The best order of 6 unequal inverse-square repellers in a linear harmonic trap

6 classical particles move on the x axis: 3 of kind A (charge q = 2, trap energy 0.5x²), 2 of kind B (charge q = 3, trap energy 0.5x²) and 1 of kind C (charge q = 9, trap energy 0.5x²). A pair at distance r adds qq′/r². Find the order in the ground state, and enclose its energy E₀.

Bounds, including the cost of other orders, are rounded outwards (lower ones down, upper ones up), and the closest rival's energy down and its slack up. Percentages come from the printed bounds.

Clusters first. Write each trap energy as kx²/2. The k total 6, so Lagrange's identity bounds the trap energy below by Σ_pairs kk′r²/12, and each pair can be minimized alone.
pair | number | energy | best r | minimum
AA | 3 | (1/12)r² + 4/r² | 2.632 | 1.1547
AB | 6 | (1/12)r² + 6/r² | 2.913 | 1.4142
AC | 3 | (1/12)r² + 18/r² | 3.834 | 2.4495
BB | 1 | (1/12)r² + 9/r² | 3.224 | 1.7321
BC | 2 | (1/12)r² + 27/r² | 4.243 | 3.0000
So E₀ ≥ 27.02. The sum of a triple's three such pair energies has the minimum (certified as below) AAA 4.2426 (×1), AAB 4.7709 (×6), AAC 6.8617 (×3), BAB 5.3385 (×3), BAC 7.5993 (×6), BBC 8.9340 (×1). Each pair lies in 4 triples, and dividing the total by 4 gives E₀ ≥ 30.99. The 15 clusters of 4, divided by 6, give 34.50. The 6 clusters of 5, divided by 4, give 37.76.

In a fixed order each pair energy is convex in x′ − x, so it lies above its tangent at trial positions, a constant force 2qq′/r³. The particles then decouple. With G the net force on one from the others, minimizing kx²/2 − Gx gives E ≥ E_trial − Σ (kx − G)²/(2k) for that whole order. Take BBAAAC at −3.86, −2.08, −0.66, 0.56, 1.84, 4.19. For each later particle, a row gives the distance, the pair energy and the force on that particle.
B₁ | 1.78, 2.84055, 3.192 | 3.2, 0.58594, 0.366 | 4.42, 0.30712, 0.139 | 5.7, 0.18467, 0.065 | 8.05, 0.41665, 0.104
B₂ | 1.42, 2.9756, 4.191 | 2.64, 0.86088, 0.652 | 3.92, 0.39046, 0.199 | 6.27, 0.6868, 0.219
A₃ | 1.22, 2.68745, 4.406 | 2.5, 0.64, 0.512 | 4.85, 0.76522, 0.316
A₄ | 1.28, 2.44141, 3.815 | 3.63, 1.36603, 0.753
A₅ | 2.35, 3.25939, 2.774
particle | G | kx | slack
B₁ | −3.866 | −3.86 | 1.8×10⁻⁵
B₂ | −2.069 | −2.08 | 6.1×10⁻⁵
A₃ | −0.677 | −0.66 | 0.00014
A₄ | 0.629 | 0.56 | 0.0024
A₅ | 1.817 | 1.84 | 0.00026
C₆ | 4.166 | 4.19 | 0.00029
The rows' pair energies sum to 4.33493 + 4.91374 + 4.09267 + 3.80744 + 3.25939, and the trap adds 20.45845. The minimum for BBAAAC is therefore in [40.8634, 40.8667].

trial for BBAAAC | lower | upper | gap/E₀
equal spacing 1.6 from −4, matched to the equilibrium | −24 | 45 | 169%
equilibrium rounded to 0.1 | 38.5 | 41.0 | 6.1%
equilibrium rounded to 0.01 | 40.8634 | 40.8667 | 0.0081%
equilibrium rounded to 0.001 | 40.8664277 | 40.8664325 | 1.2×10⁻⁵%
Measured from the final upper bound, the cluster bounds leave 34%, 24%, 16% and 7.6%.

The closest rival, BAAABC, taken at −3.7, −2.08, −0.82, 0.4, 1.82, 4.37, has the unbalanced forces −0.009, 0.042, 0.006, −0.062, 0.076, −0.044, so it can't go below its energy less its slack, 41.189 − 0.007 = 41.182. Certifying all 30 orders (up to reflection) at their equilibria, in interval arithmetic, took 0.06 s. The table has the lowest 14 and the highest two.
rank | order | spacings | E, at least
1 | BBAAAC | 1.78, 1.42, 1.22, 1.28, 2.35 | 40.8664319
2 | BAAABC | 1.62, 1.26, 1.22, 1.42, 2.54 | 41.188
3 | BABAAC | 1.62, 1.40, 1.37, 1.28, 2.34 | 41.380
4 | BAABAC | 1.62, 1.26, 1.36, 1.43, 2.35 | 41.473
5 | ABAABC | 1.55, 1.41, 1.22, 1.42, 2.54 | 42.43
6 | ABBAAC | 1.55, 1.57, 1.37, 1.27, 2.34 | 42.69
7 | ABABAC | 1.55, 1.41, 1.36, 1.42, 2.35 | 42.73
8 | AABABC | 1.41, 1.39, 1.36, 1.42, 2.53 | 43.03
9 | AAABBC | 1.41, 1.25, 1.35, 1.58, 2.54 | 43.21
10 | AABBAC | 1.40, 1.39, 1.52, 1.42, 2.35 | 43.39
11 | BAAACB | 1.61, 1.25, 1.22, 1.97, 2.33 | 46.23
12 | ACAABB | 2.05, 1.98, 1.22, 1.41, 1.76 | 47.07
13 | ABAACB | 1.54, 1.40, 1.22, 1.97, 2.33 | 47.54
14 | ACABAB | 2.05, 1.98, 1.37, 1.39, 1.61 | 47.69
29 | AACBBA | 1.38, 1.87, 2.07, 1.55, 1.51 | 52.25
30 | AABCBA | 1.38, 1.36, 2.05, 2.08, 1.51 | 52.59
The first equilibrium's energy is at most 40.8664320. So 40.8664319 ≤ E₀ ≤ 40.8664320, and the ground state is BBAAAC. Any inequivalent order costs at least 0.32 more, about 0.78% of E₀.